Ground-space overlaps and the gap of a 5-state chain with a matrix-product ground state

On an infinite chain with the states |0⟩, |1⟩, |2⟩, |3⟩, |4⟩, Ω has amplitudes ⋯A(s₁)A(s₂)⋯, where
A(0) = [[0,0,1], [2,0,0], [0,2,0]]
A(1) = [[0,2,0], [0,0,2], [−1,0,0]]
A(2) = [[1,0,0], [0,1,0], [0,0,2]]
A(3) = [[0,1,0], [0,0,−1], [1,0,0]]
A(4) = [[2,0,0], [0,1,0], [0,0,−1]]
In H = Σhᵢ, each h projects 2 adjacent sites on the kernel of their density matrix in Ω. Bound the bulk gap Δ.

All bounds are rounded outwards (lower ones down, upper ones up). Percentages come from the printed bounds.

The entries of A(s₁)A(s₂) give the 2-site states that occur in Ω:
(1,1): −|01⟩ + |03⟩ + 4|10⟩ + |22⟩ + 2|24⟩ + 2|30⟩ + 2|42⟩ + 4|44⟩
(1,2): 2|00⟩ + 2|12⟩ + 2|14⟩ + 2|21⟩ + |23⟩ + |32⟩ + |34⟩ + 4|41⟩ + 2|43⟩
(1,3): 2|02⟩ − |04⟩ + 4|11⟩ − 2|13⟩ + |20⟩ + 2|31⟩ − |33⟩ + 2|40⟩
(2,1): 2|02⟩ + 4|04⟩ − 2|11⟩ + 2|13⟩ + 2|20⟩ + |31⟩ − |33⟩ + 2|40⟩
(2,2): 4|01⟩ + 2|03⟩ + 4|10⟩ + |22⟩ + |24⟩ − 2|30⟩ + |42⟩ + |44⟩
(2,3): 2|00⟩ + 4|12⟩ − 2|14⟩ + 2|21⟩ − |23⟩ − 2|32⟩ + |34⟩ + 2|41⟩ − |43⟩
(3,1): 4|00⟩ − |12⟩ − 2|14⟩ − 2|21⟩ + 2|23⟩ + |32⟩ + 2|34⟩ + |41⟩ − |43⟩
(3,2): 2|02⟩ + 2|04⟩ − 2|11⟩ − |13⟩ + 4|20⟩ + 2|31⟩ + |33⟩ − 2|40⟩
(3,3): 4|01⟩ − 2|03⟩ − |10⟩ + 4|22⟩ − 2|24⟩ + |30⟩ − 2|42⟩ + |44⟩
They span 9 of 25 dimensions. Products of length 2 span all 3×3 matrices and 3 sites have exactly 9 zero-energy states. So on any longer stretch those differ only by their end indices, and Ω is the infinite chain's only one.

Lower bounds. Let εₘ be the least nonzero level of m consecutive terms with open ends. Terms more than 1 apart commute, so their products are ≥ 0, and ‖h‖ ≤ 1. Squaring the block and adding its translates, as Knabe did, then gives Δ ≥ (mεₘ − 1)/(m − 1), which no length below makes positive. A semidefinite program also finds a γ for which H² − γH splits into positive m-term pieces and positive distant products, so Δ ≥ γ.
m | largest matrix | εₘ ≥ | unknowns in the program | γ | seconds
2 | 42 | 0.1602 | 51 | fails (≈ −0.43) | 0.04
3 | 209 | 0.1612 | 2301 | 0.0835 | 5

The transfer map E(X) = ΣA(s)XA(s)ᵀ is [[5,5,1], [4,2,5], [2,4,5]] on X₁₁,X₂₂,X₃₃ and [[3,3,2], [4,1,−3], [−1,2,0]] on X₁₂,X₂₃,X₃₁ (likewise transposed). From (x − 11)(x² − x − 8)(x³ − 4x² − x − 45)² = 0 its top eigenvalue is λ = 11, with left eigenvector L = diag(1, 1, 1) and right R = diag(1, 1, 1). The next in modulus is 5.609, so the correlation length is 1.48.

Inner products of n-site ground states are entries of Eⁿ, here block by block:
E²: [[47,39,35], [38,44,39], [36,38,47]]; [[19,16,−3], [19,7,5], [5,−1,−8]]
E³: [[461,453,417], [444,434,453], [426,444,461]]; [[124,67,−10], [80,74,17], [19,−2,13]]
They fix δ = ‖G_XY G_YZ − G_XYZ‖, where G projects on the zero-energy states of adjacent stretches X, Y, Z. Following Fannes, Nachtergaele and Werner, cover the chain by blocks XY of m terms, s = |X| = |Z| sites apart. Each is at least εₘ(1 − G), and those projectors add up to an operator with gap at least 1 − 2δ. Averaging over the s placements gives Δ ≥ (s/m)εₘ(1 − 2δ):
2+1+2 sites: δ ≤ 0.612, no bound
2+2+2 sites: δ ≤ 0.288, Δ ≥ (2/3)·0.1612·0.424 ≥ 0.0455
Nachtergaele's martingale method instead sorts an excitation by the leftmost site Z at which it leaves the ground space. If YZ has n sites and m terms, X is infinite and δ√n < 1, then Δ ≥ εₘ(1 − δ√n)²/m:
∞+2+1 sites: δ ≤ 0.306, δ√3 ≤ 0.531, Δ ≥ 0.1602·0.469²/2 ≥ 0.0176
∞+3+1 sites: δ ≤ 0.155, δ√4 ≤ 0.31, Δ ≥ 0.1612·0.69²/3 ≥ 0.0255

One site has density matrix [[9,0,0,0,0], [0,9,0,−1,0], [0,0,6,0,1], [0,−1,0,3,0], [0,0,1,0,6]]/33. A single mode Σₓe^(ikx)(Oₓ − ⟨O⟩)Ω is orthogonal to Ω, so Δ is at most its energy f/S, where f and S are the Fourier sums over all x of ⟨O₀†HOₓ⟩ and of the connected Cₓ = ⟨O₀†Oₓ⟩. The 9 best distinct bounds from the |s⟩⟨t|, with k the best multiple of π/2 or π/3 for each O:
O | ⟨O⟩ | C₀, C₁, C₂ | f | k | S | Δ ≤
|0⟩⟨1| | 0 | 3/11, 8/363, −52/3993 | 0.288 − 0.0248 cos k | 0 | 0.293 | 0.899
|0⟩⟨2| | 0 | 2/11, 14/363, 50/3993 | 0.1905 + 0.003897 cos k | 0 | 0.3184 | 0.611
|0⟩⟨4| | 0 | 2/11, 2/363, −10/3993 | 0.1766 − 0.03980 cos k | 0 | 0.1961 | 0.698
|1⟩⟨0| | 0 | 3/11, 8/363, −52/3993 | 0.2785 − 0.02378 cos k | 0 | 0.2930 | 0.870
|1⟩⟨2| | 0 | 2/11, 14/363, 50/3993 | 0.190 − 0.00548 cos k | 0 | 0.313 | 0.590
|1⟩⟨3| | −1/33 | 98/1089, −13/1089, 40/11979 | 0.0896 − 0.0190 cos k | π | 0.122 | 0.891
|1⟩⟨4| | 0 | 2/11, 2/363, 2/3993 | 0.1862 − 0.03708 cos k | 0 | 0.2025 | 0.737
|2⟩⟨1| | 0 | 3/11, 14/363, 50/3993 | 0.3656 − 0.002941 cos k | 0 | 0.4044 | 0.897
|4⟩⟨0| | 0 | 3/11, 2/363, −10/3993 | 0.3333 − 0.06536 cos k | 0 | 227/791 | 0.934
Optimizing a plane wave of one tensor that replaces the A's on 1, 2, 3 sites (36, 180, 900 parameters, 4 s) gives Δ ≤ 0.149, 0.130, 0.128 at k = 0.

So 0.0835 ≤ Δ ≤ 0.128, a width of 35% of the upper bound. Overlapping blocks reach 36% of the upper bound, and the martingale method 20%.